Forces and potentials from energy bounds for ¹A₁, ³B₂ and ³A₁ in two electrons on charges 3/2, 3/2, 3/2 and 1/2 (square, R = 1.5 bohr)

Two electrons move in the continuum around fixed point charges: X(1), X(2), X(3) and X(4) go round a square of side R, where R = 1.5. In atomic units Ĥ = h₁ + h₂ + 1/r₁₂, with h = −∇²/2 − (3/2)/r_X(1) − (3/2)/r_X(2) − (3/2)/r_X(3) − (1/2)/r_X(4). Energies omit the Coulomb energy among the centres, 2·(3/4)/1.5 + 2·(9/4)/1.5 + (3/4)/2.121 + (9/4)/2.121 ≈ 5.414. The point group is C2v, with X(1) at (0, 1.06, −0.21), X(2) at (0, 0, 0.85), X(3) at (0, −1.06, −0.21) and X(4) at (0, 0, −1.27). In each of the sectors ¹A₁ (totally symmetric), ³B₂ (transforming like y) and ³A₁, the levels are E₀ ≤ E₁ ≤ …, with each multiplet counted once. What does an enclosure of E₀ prove about the exact state?

Bounds are rounded outwards (lower ones and ρ down, upper ones up), and the factor 2λ + 2c − s is rounded up. Relative widths come from the printed numbers.

Certified lower bounds on the levels of h include −3.679 (1a₁), −2.842 (1b₂), −2.561 (2a₁), −1.687 (3a₁), −1.563 (4a₁) and −1.412 (2b₂). Their sums bound the levels of Ĥ, as the repulsion is positive. Bazley's projection, 1/r₁₂ ≥ (Q r₁₂ Q)⁻¹ with Q spanned by the pairs of 39 orbitals, restores part of it:

sector | some low configurations without repulsion | Bazley's E₀ ≥ | Bazley's E₁ ≥
¹A₁ | (1a₁)² −7.358, 1a₁ 2a₁ −6.240, (1b₂)² −5.684 | −6.568 | −5.453
³B₂ | 1a₁ 1b₂ −6.521, 1b₂ 2a₁ −5.403, 1a₁ 2b₂ −5.091 | −5.979 | −4.866
³A₁ | 1a₁ 2a₁ −6.240, 1a₁ 3a₁ −5.366, 1a₁ 4a₁ −5.242 | −5.674 | −4.869

A normalized ψ of K correlated Gaussians has λ = ⟨Ĥ⟩ and r = (Ĥ − λ)ψ. Even with half its kinetic energy, h is certified to stay above −4.9. So with T the electrons' kinetic energy and any s > 0, Ĥ + c ≥ (T + s)/2 for c = 9.8 + s/2. Given ρ ≤ E₁ and μ ≥ ⟨r|(Ĥ + c)⁻¹|r⟩, the weighted Temple inequality bounds λ − E₀ by ε = μ(ρ + c)/(ρ − λ). Where Bazley's bound on E₀ is closer, ε is the distance to that. The part χ of ψ orthogonal to the exact state lies above ρ and has ⟨χ|Ĥ − E₀|χ⟩ ≤ ε, so ‖χ‖² ≤ b = ε/(ρ − λ) and ⟨χ|T|χ⟩ ≤ τ = 2ε + (2λ + 2c − s)b. By hydrogen's inequality ⟨χ|1/r|χ⟩ ≤ ‖χ‖‖∇χ‖, its 1/r₁₂ is at most √(bτ), and its Σ1/r over both electrons twice that. For an operator A ≥ 0, √⟨A⟩ obeys the triangle inequality, so the exact mean lies between the two values (√⟨ψ|A|ψ⟩ ± √⟨χ|A|χ⟩)², once the larger is divided by 1 − b. Each step is rounded outwards, with μ covering the rounding of λ, and each ± has one more unit in its last digit for the rounding of the root before it.

¹A₁ has ρ = −5.453, s = 2 and c = 10.8. Some smaller bases give:

K | λ | μ | ε | b | τ | √(T in ψ) ± √τ | exact T
32 | −6.5338 | 0.00252 | 0.0125 | 0.0116 | 0.101 | 1.500 ± 0.319 | [1.3, 3.4]
64 | −6.53465 | 0.000379 | 0.00188 | 0.00174 | 0.0152 | 1.501 ± 0.125 | [1.89, 2.65]
128 | −6.534776 | 4.02×10⁻⁵ | 0.000199 | 0.000184 | 0.00161 | 1.5007 ± 0.0403 | [2.13, 2.38]

At K = 256 (39 s), λ = −6.5347892 and μ = 5.02×10⁻⁶. Rounding up, ε = 0.0000249, b = 0.0000249/1.0817892 = 2.31×10⁻⁵, τ = 2·0.0000249 + 6.54·2.31×10⁻⁵ = 0.000201 and √(bτ) = 6.82×10⁻⁵.

A | mean in ψ | its root ± √(bound in χ) | exact mean | relative width
T | 2.25201 | 1.5007 ± 0.0143 | [2.209, 2.296] | 3.9%
1/r₁₂ | 0.741417 | 0.86106 ± 0.00827 | [0.727, 0.756] | 3.9%
Σ1/r_X(1) | 1.85157 | 1.3607 ± 0.0118 | [1.819, 1.884] | 3.5%
Σ1/r_X(2) | 2.20787 | 1.4859 ± 0.0118 | [2.172, 2.244] | 3.3%
Σ1/r_X(4) | 1.32337 | 1.1504 ± 0.0118 | [1.296, 1.351] | 4.2%

³B₂ has ρ = −4.866, s = 2 and c = 10.8. Some smaller bases give:

K | λ | μ | ε | b | τ | √(T in ψ) ± √τ | exact T
32 | −5.96588 | 0.00156 | 0.00842 | 0.00766 | 0.0756 | 1.718 ± 0.276 | [2.0, 4.1]
64 | −5.96644 | 0.000212 | 0.00115 | 0.00105 | 0.0104 | 1.718 ± 0.103 | [2.60, 3.32]
128 | −5.966516 | 2.47×10⁻⁵ | 0.000134 | 0.000122 | 0.00121 | 1.7176 ± 0.0349 | [2.83, 3.08]

At K = 256 (40 s), λ = −5.9665243 and μ = 3.32×10⁻⁶. Rounding up, ε = 0.0000180, b = 0.0000180/1.1005243 = 1.64×10⁻⁵, τ = 2·0.0000180 + 7.67·1.64×10⁻⁵ = 0.000162 and √(bτ) = 5.16×10⁻⁵.

A | mean in ψ | its root ± √(bound in χ) | exact mean | relative width
T | 2.95026 | 1.7176 ± 0.0129 | [2.906, 2.995] | 3.0%
1/r₁₂ | 0.530815 | 0.72857 ± 0.00720 | [0.520, 0.542] | 4.1%
Σ1/r_X(1) | 2.04392 | 1.4297 ± 0.0103 | [2.014, 2.074] | 2.9%
Σ1/r_X(2) | 1.79010 | 1.3379 ± 0.0103 | [1.762, 1.818] | 3.1%
Σ1/r_X(4) | 1.26137 | 1.1231 ± 0.0103 | [1.238, 1.285] | 3.7%

³A₁ has ρ = −4.869, s = 2 and c = 10.8. Some smaller bases give:

K | λ | μ | ε | b | τ | √(T in ψ) ± √τ | exact T
32 | −5.6601 | 0.00338 | 0.0139 | 0.0176 | 0.174 | 1.693 ± 0.419 | [1.6, 4.6]
64 | −5.66131 | 0.000536 | 0.00402 | 0.00508 | 0.0502 | 1.693 ± 0.226 | [2.1, 3.8]
128 | −5.661505 | 6.84×10⁻⁵ | 0.000512 | 0.000647 | 0.00639 | 1.6929 ± 0.0801 | [2.60, 3.15]

At K = 256 (39 s), λ = −5.6615281 and μ = 9.55×10⁻⁶. Rounding up, ε = 0.0000715, b = 0.0000715/0.7925281 = 9.03×10⁻⁵, τ = 2·0.0000715 + 8.28·9.03×10⁻⁵ = 0.000891 and √(bτ) = 0.000284.

A | mean in ψ | its root ± √(bound in χ) | exact mean | relative width
T | 2.86581 | 1.6929 ± 0.0300 | [2.76, 2.97] | 7.3%
1/r₁₂ | 0.55271 | 0.7434 ± 0.0170 | [0.527, 0.579] | 9.4%
Σ1/r_X(1) | 1.63571 | 1.2789 ± 0.0240 | [1.57, 1.70] | 7.9%
Σ1/r_X(2) | 2.32092 | 1.5235 ± 0.0240 | [2.24, 2.40] | 6.9%
Σ1/r_X(4) | 1.38310 | 1.1761 ± 0.0240 | [1.32, 1.45] | 9.4%

The total energy E is E₀ ∈ [λ − ε, λ] plus the centres' own [5.4142, 5.4143]. The virial theorem gives the force on a uniform stretch, −R dE/dR = E + ⟨T⟩:

state | E | E + ⟨T⟩ | dE/dR | the frame tends to
¹A₁ | [−1.1207, −1.1204] | [1.0883, 1.1756] | [−0.784, −0.725] | expand
³B₂ | [−0.5524, −0.5522] | [2.3536, 2.4428] | [−1.629, −1.569] | expand
³A₁ | [−0.2474, −0.2472] | [2.5126, 2.7228] | [−1.82, −1.67] | expand

The exact means are ordered (with overlapping ones in braces) as follows.
T: ¹A₁ < {³A₁, ³B₂}
1/r₁₂: {³B₂, ³A₁} < ¹A₁
Σ1/r_X(1): ³A₁ < ¹A₁ < ³B₂
Σ1/r_X(2): ³B₂ < {¹A₁, ³A₁}
Σ1/r_X(4): ³B₂ < {¹A₁, ³A₁}